Ground-state bootstrap of four planar rotors with antiferromagnetic coupling

The angles φⱼ have period 2π, and nⱼ = −i ∂/∂φⱼ has no cut-off. H = 2n₁² + n₂² + n₃² + n₄² + V, with
  V = −cos 2φ₁ + 2 cos(φ₁ − φ₄) + 2 cos(φ₁ − φ₃) + 2 cos(φ₁ − φ₂) − cos 2φ₂ − cos 2φ₃ − cos 2φ₄.
Bound the ground energy E₀ on both sides.

Bounds are rounded outwards (lower ones down, upper ones up). Gaps and growth factors come from the printed numbers.

The ground state is invariant under (φ₁, φ₂, φ₃, φ₄) → (−φ₁, −φ₂, −φ₃, −φ₄), (φ₁, φ₂, φ₃, φ₄) → (φ₁ + π, φ₂ + π, φ₃ + π, φ₄ + π), (φ₃, φ₄) → (φ₄, φ₃) and (φ₂, φ₃) → (φ₃, φ₂). For an angle θ, write i[H, θ] = 2κm with [θ, m] = i, and V′ = i[m, V]. The stationarity of m sin tθ is the recursion 2κt⟨m cos tθ m⟩ = ⟨V′ sin tθ⟩ − ½κt³⟨cos tθ⟩. For instance, at t = 1:
  θ = 2φ₁: κ = 8, m = 0.5n₁, V′ = sin 2φ₁ − sin(φ₁ − φ₄) − sin(φ₁ − φ₃) − sin(φ₁ − φ₂)
    ⟨m cos θ m⟩ = (1 − 8⟨cos 2φ₁⟩ − ⟨cos(φ₁ + φ₂)⟩ − ⟨cos(φ₁ + φ₃)⟩ − ⟨cos(φ₁ + φ₄)⟩ − ⟨cos 4φ₁⟩ + ⟨cos(3φ₁ − φ₄)⟩ + ⟨cos(3φ₁ − φ₃)⟩ + ⟨cos(3φ₁ − φ₂)⟩)/32
  θ = φ₁ − φ₄: κ = 3, m = (2n₁ − n₄)/3, V′ = (4 sin 2φ₁ − 6 sin(φ₁ − φ₄) − 4 sin(φ₁ − φ₃) − 4 sin(φ₁ − φ₂) − 2 sin 2φ₄)/3
    ⟨m cos θ m⟩ = (−6 + 6⟨cos(φ₁ + φ₄)⟩ − 9⟨cos(φ₁ − φ₄)⟩ − 4⟨cos(φ₂ − φ₄)⟩ − 4⟨cos(φ₃ − φ₄)⟩ − 4⟨cos(3φ₁ − φ₄)⟩ + 6⟨cos(2φ₁ − 2φ₄)⟩ + 4⟨cos(2φ₁ − φ₃ − φ₄)⟩ + 4⟨cos(2φ₁ − φ₂ − φ₄)⟩ − 2⟨cos(φ₁ − 3φ₄)⟩)/36

For a real periodic F, H is the local energy ε = (H exp F)/exp F plus a positive form in the operators ∂ⱼ − ∂ⱼF. Take
  F = 0.13 cos 2φ₁ − 0.24 cos(φ₁ − φ₄) − 0.24 cos(φ₁ − φ₃) − 0.24 cos(φ₁ − φ₂) + 0.25 cos 2φ₂ + 0.25 cos 2φ₃ + 0.25 cos 2φ₄
  ∂₁F = −0.26 sin 2φ₁ + 0.24 sin(φ₁ − φ₄) + 0.24 sin(φ₁ − φ₃) + 0.24 sin(φ₁ − φ₂)
  ∂₂F = −0.24 sin(φ₁ − φ₂) − 0.5 sin 2φ₂
  ∂₃F = −0.24 sin(φ₁ − φ₃) − 0.5 sin 2φ₃
  ∂₄F = −0.24 sin(φ₁ − φ₄) − 0.5 sin 2φ₄
  ε = −0.7018 + 0.04 cos 2φ₁ + 0.2448 cos(φ₁ + φ₂) + 0.2448 cos(φ₁ + φ₃) + 0.2448 cos(φ₁ + φ₄) + 1.28 cos(φ₁ − φ₄) + 1.28 cos(φ₁ − φ₃) + 1.28 cos(φ₁ − φ₂) − 0.1152 cos(φ₂ − φ₄) − 0.1152 cos(φ₂ − φ₃) − 0.1152 cos(φ₃ − φ₄) + 0.0676 cos 4φ₁ − 0.1248 cos(3φ₁ − φ₄) − 0.1248 cos(3φ₁ − φ₃) − 0.1248 cos(3φ₁ − φ₂) + 0.0864 cos(2φ₁ − 2φ₄) + 0.1152 cos(2φ₁ − φ₃ − φ₄) + 0.0864 cos(2φ₁ − 2φ₃) + 0.1152 cos(2φ₁ − φ₂ − φ₄) + 0.1152 cos(2φ₁ − φ₂ − φ₃) + 0.0864 cos(2φ₁ − 2φ₂) − 0.12 cos(φ₁ − 3φ₄) − 0.12 cos(φ₁ − 3φ₃) − 0.12 cos(φ₁ − 3φ₂) + 0.125 cos 4φ₂ + 0.125 cos 4φ₃ + 0.125 cos 4φ₄
A sum of squares proves ε ≥ −4.8, so E₀ ≥ −4.8.

At level L, an operator O combines products of up to L of V's exponentials, and of up to L − 1 with one nⱼ. Every state has ⟨O†O⟩ ≥ 0, and the ground state is stationary and has ⟨O†[H, O]⟩ ≥ 0 too. The least and greatest ⟨H⟩ that they allow bound E₀, by exactly checked semidefinite duals. The gap is from the lower bound to the best trial energy, relative to the energy gained from V, −E₀ ≈ 2.92.

L | operators | lower, from ⟨O†O⟩ alone | lower | upper | gap | seconds
1 | 19 | −3.94 | −3.66 | none | 0.25 | 0.1
2 | 161 | −3.002 | −2.975 | 2.58 | 0.019 | 46

Trial states give E₀ ≤ −2.75 (a product state) and E₀ ≤ −2.920 (all |nⱼ| ≤ 6). With constraints left out at level 2:

restriction | lower | distance from the best trial energy grows by
no exponential multiplies an nⱼ | −3.11 | ×3.5
⟨O†[H, O]⟩ ≥ 0 only at level 1, stationarity kept | −2.995 | ×1.4
no new operator uses 2φ₁ | −2.991 | ×1.3

The constraints bound other means too. The last two columns are uncertified.

mean of | certified at level 2, with ⟨H⟩ ≤ the trial energy | an optimum of ⟨O†O⟩ ≥ 0 at level 1 | product state
cos(φ₁ − φ₂) | [−0.695, −0.638] | −0.69 | −0.65
cos 2φ₁ | [0.339, 0.412] | 0.37 | 0.44

The harmonic approximation min V + ½Σω, with min V ≈ −10 and ω ≈ 2.99, 3.46, 3.46, 6.56, gives −1.765, which is provably too high.